Quantum free energy of a double well with a promoting mode at T = 1

With ħ and Boltzmann's constant 1, H = (p_x² + p_y²)/2 + V on the whole plane, and V = −2x² + (9/2)y² + (1/2)(x² − y)² + (1/4)x⁴. Bound F = −T ln Z, where Z = tr e^(−H/T).

Bounds are rounded outwards (lower ones down, upper ones up), and the gaps between them come from the printed numbers, unless stated otherwise.

Expanded, V = (3/4)x⁴ − x²y − 2x² + 5y².

Take a Gaussian state centred at (0, 1/12) with covariances [2/3, 0; 0, 1/6] in position and [6/5, 0; 0, 9/5] in momentum. By Wick, ⟨x⁴⟩ = 4/3, ⟨x²y⟩ = 1/18, ⟨x²⟩ = 2/3 and ⟨y²⟩ = 25/144, so ⟨H⟩ = 3/2 + 1 − 1/18 − 4/3 + 125/144 = 95/48. The covariances' product has eigenvalues (n + ½)² = 3/10, 4/5, and those Bose occupations give the entropy S = Σ[(n + 1)ln(n + 1) − n ln n] ≈ 1.0246. Any state has ⟨H⟩ − TS ≥ F (Gibbs–Bogoliubov), so F ≤ 0.9546.

Oscillator states |n,m⟩ of frequencies 4/3 and 28/9 about (0, 1/9) have ⟨H⟩ ≈ 0.632813n² − 0.283854n + 3.16270m + 1.50115, whose lowest values are 1.501, 1.850, 3.465, 4.664, 5.013, 6.345. By Peierls's inequality their Boltzmann factors sum to at most Z, so all those with n, m ≤ 17 together give F ≤ 0.8407.

From below, V = (3/8)x² + (9/2)y² − (3/2)y − 121/64 + P with P = (1/2)(x² − y − 3/2)² + (1/4)(x² − 7/4)² ≥ 0. Dropping P lowers every level, and leaves a harmonic well with floor −129/64 at (0, 1/6) and ω² = 3/4, 9. The floor plus Σ T ln(2 sinh(ω/2T)), about −2.0156 − 0.1128 + 1.4489, gives F ≥ −0.6795.

Golden–Thompson, tr e^(A+B) ≤ tr e^A e^B, puts F above its classical value: Z ≤ (T/2π) ∫e^(−V/T). The first factor is 0.15915, and interval arithmetic puts the integral at most 6.641, so F ≥ −0.0554.

Jensen's inequality for paths about their centroid (Feynman–Hibbs) smears V with variance 1/(12T) = 1/12 into (3/4)x⁴ − x²y − (13/8)x² + 5y² − (1/12)y + 17/64. The same formula then bounds Z from below, with an integral of at least 3.42814, so F ≤ 0.6059.

Another split, picked for its gap in a larger basis, is V = 3x² + (9/2)y² − 3y − 17/2 + P with P = (1/2)(x² − y − 3)² + (1/4)(x² − 4)². Now keep P, and let Π project on the harmonic well's states of few quanta. The levels of ΠHΠ bound F from above. Replacing P by the smaller PΠ(ΠPΠ)⁻¹ΠP (Bazley–Fox) bounds it from below, and changes only finitely many harmonic levels, so the rest sum exactly. Gaps are relative to the estimated mean energy above V's minimum, Δ ≈ 3.10.
quanta | states | F ≥ | F ≤ | gap/Δ | time
1 | 3 | −2.357 | 1.618 | 128% | <0.01 s
2 | 6 | −0.610 | 1.071 | 54% | <0.01 s
4 | 15 | 0.511 | 0.608 | 3.1% | <0.01 s
6 | 28 | 0.5500 | 0.5601 | 0.33% | <0.01 s
8 | 45 | 0.5523 | 0.5543 | 0.065% | 0.02 s
12 | 91 | 0.552708 | 0.552751 | 0.0014% | 0.04 s
16 | 153 | 0.5527156 | 0.5527169 | 4.2×10⁻⁵% | 0.08 s
22 | 276 | 0.5527158 | 0.5527159 | 3.2×10⁻⁶% | 0.2 s
With 28 states the first levels lie in [1.160, 1.166], [1.64, 1.66], [3.25, 3.29], [4.393, 4.401], [4.57, 4.60], [5.30, 5.36]. With the first split, 45 states would leave an unrounded gap of 2.7% of Δ. That split's harmonic bound beats the first row's lower bound.

These are the bounds on F over a range of temperatures, with each simple method's parameters chosen anew.
T | harmonic: F ≥ | classical: F ≥ | 276 states | Gaussian: F ≤ | Peierls: F ≤ | Hibbs: F ≤
2 | −2.609 | −1.344 | [−1.009, −1.008] | −0.479 | −0.666 | −0.999
1 | −0.680 | −0.056 | [0.552, 0.553] | 0.955 | 0.841 | 0.606
1/2 | −0.080 | −0.035 | [0.995, 0.996] | 1.304 | 1.257 | 1.258
1/4 | 0.100 | −0.372 | [1.128, 1.129] | 1.371 | 1.367 | 2.055